Testing the harmonic approximation for a particle on the 4-sphere

(a) A particle on the unit 4-sphere has H = −∇² + V with V = −6 cos θ + cos²θ (ħ²/2m = 1), where θ is the angle from a pole. E₀ is its lowest energy. Let C be the estimate of E₀ from the harmonic approximation at the minimum of V. Prove or refute the claim E₀ ≥ C.
(b) As in (a), with V = −10 cos θ + cos²θ.
(c) As in (a), with V = −16 cos θ + cos²θ.

Bounds are rounded outwards (lower ones down, upper ones up), and in the proof C is rounded towards E₀. Gaps and percentages come from the rounded numbers as printed.

(a) The ground state has no node, so work among functions of θ alone. Here ∇²ψ = ψ″ + 3ψ′ cot θ, with weight sin³θ. With c = cos θ ∈ [−1, 1], V = c² − 6c.

V is least at θ = 0, where V ≈ −5 + 2θ², a 4-dimensional oscillator. So C = −5 + 4√2 > 0.656.

Take ψ = 1 + c, so that ψ′ = −sin θ. Averaging over the normalized measure, ⟨cⁿ⁺²⟩/⟨cⁿ⟩ = (n + 1)/(n + 5) and odd moments vanish, so ⟨c²⟩ = 1/5 and ⟨c⁴⟩ = 3/35. Then
  norm = ⟨c² + 2c + 1⟩ = 1/5 + 1 = 6/5
  kinetic = ⟨−c² + 1⟩ = −1/5 + 1 = 4/5
  potential = ⟨c⁴ − 4c³ − 11c² − 6c⟩ = 3/35 − 11/5 = −74/35
and E₀ ≤ (4/5 − 74/35)/(6/5) = −23/21 < −1.095. That is less than C, so the claim is false.

A valid lower bound. For real W(θ), integrating ‖ψ′ + Wψ‖² by parts gives H = A†A + U, with A = d/dθ + W and U = V + div W − W², where div W = W′ + 3W cot θ. As A†A ≥ 0, E₀ ≥ inf U, and a number lies under U if the difference can be written with no negative term. With W = (bc + a) sin θ, U = b²c⁴ + 2abc³ + (a² − b² + 5b + 1)c² + (−2ab + 4a − 6)c − a² − b, and inf U is largest near a = 1.23 and b = −0.298. For W = (31/25 − 3c/10) sin θ,
  div W = −3c²/2 + 124c/25 + 3/10 and W² = −9c⁴/100 + 93c³/125 − 3619c²/2500 − 93c/125 + 961/625
  U = 9c⁴/100 − 93c³/125 + 2369c²/2500 − 37c/125 − 1547/1250
  U + 633/500 = (c − 1/5)²[(1 − c)(309/500 − 9c/100) + 457/11250] + (49/22500)(c − 34/35)² ≥ 0
so E₀ ≥ −633/500 = −1.266.

So −1.266 ≤ E₀ ≤ −1.095, a gap of 4.5% of the zero-point energy (3.79). Numerically (uncertified) E₀ ≈ −1.2091. On the same scale the lower bound misses it by 1.5%, and the upper by 3.0%. C ≈ 0.6569 lies above the numerical E₀ by 49% of that scale.

(b) With c = cos θ ∈ [−1, 1], V = c² − 10c.

V is least at θ = 0, where V ≈ −9 + 4θ², a 4-dimensional oscillator. So C = −9 + 4·2 = −1.

Take ψ = 1 + c, so that ψ′ = −sin θ. Averaging over the normalized measure, ⟨cⁿ⁺²⟩/⟨cⁿ⟩ = (n + 1)/(n + 5) and odd moments vanish, so ⟨c²⟩ = 1/5 and ⟨c⁴⟩ = 3/35. Then
  norm = ⟨c² + 2c + 1⟩ = 1/5 + 1 = 6/5
  kinetic = ⟨−c² + 1⟩ = −1/5 + 1 = 4/5
  potential = ⟨c⁴ − 8c³ − 19c² − 10c⟩ = 3/35 − 19/5 = −26/7
and E₀ ≤ (4/5 − 26/7)/(6/5) = −17/7 < −2.42. That is less than C, so the claim is false.

A valid lower bound. With W = (bc + a) sin θ, U = b²c⁴ + 2abc³ + (a² − b² + 5b + 1)c² + (−2ab + 4a − 10)c − a² − b, and inf U is largest near a = 1.85 and b = −0.401. For W = (93/50 − 41c/100) sin θ,
  div W = −41c²/20 + 186c/25 + 41/100 and W² = −1681c⁴/10000 + 3813c³/2500 − 6583c²/2000 − 3813c/2500 + 8649/2500
  U = 1681c⁴/10000 − 3813c³/2500 + 4483c²/2000 − 2587c/2500 − 1906/625
  U + 321/100 = (c − 1/3)²[(1 − c)(37351/30000 − 1681c/10000) + 803/40000] + (1 − c)(4051/216000 − c/64) + 97/90000 ≥ 0
so E₀ ≥ −321/100 = −3.21.

So −3.21 ≤ E₀ ≤ −2.42, a gap of 13% of the zero-point energy (5.86). Numerically (uncertified) E₀ ≈ −3.141. On the same scale the lower bound misses it by 1.2%, and the upper by 12%. C = −1 lies above the numerical E₀ by 37% of that scale.

(c) With c = cos θ ∈ [−1, 1], V = c² − 16c.

V is least at θ = 0, where V ≈ −15 + 7θ², a 4-dimensional oscillator. So C = −15 + 4√7 > −4.42.

Take ψ = 1 + 2c, so that ψ′ = −2 sin θ. Averaging over the normalized measure, ⟨cⁿ⁺²⟩/⟨cⁿ⟩ = (n + 1)/(n + 5) and odd moments vanish, so ⟨c²⟩ = 1/5 and ⟨c⁴⟩ = 3/35. Then
  norm = ⟨4c² + 4c + 1⟩ = 4/5 + 1 = 9/5
  kinetic = ⟨−4c² + 4⟩ = −4/5 + 4 = 16/5
  potential = ⟨4c⁴ − 60c³ − 63c² − 16c⟩ = 12/35 − 63/5 = −429/35
and E₀ ≤ (16/5 − 429/35)/(9/5) = −317/63 < −5.03. That is less than C, so the claim is false.

A valid lower bound. With W = (bc + a) sin θ, U = b²c⁴ + 2abc³ + (a² − b² + 5b + 1)c² + (−2ab + 4a − 16)c − a² − b, and inf U is largest near a = 2.60 and b = −0.536. For W = (13/5 − 8c/15) sin θ,
  div W = −8c²/3 + 52c/5 + 8/15 and W² = −64c⁴/225 + 208c³/75 − 1457c²/225 − 208c/75 + 169/25
  U = 64c⁴/225 − 208c³/75 + 1082c²/225 − 212c/75 − 467/75
  U + 61/9 = (c − 1/2)²(1 − c)(496/225 − 64c/225) + 2c²/45 ≥ 0
so E₀ ≥ −61/9 > −6.78.

So −6.78 ≤ E₀ ≤ −5.03, a gap of 21% of the zero-point energy (8.30). Numerically (uncertified) E₀ ≈ −6.699. On the same scale the lower bound misses it by 0.98%, and the upper by 20%. C ≈ −4.417 lies above the numerical E₀ by 27% of that scale.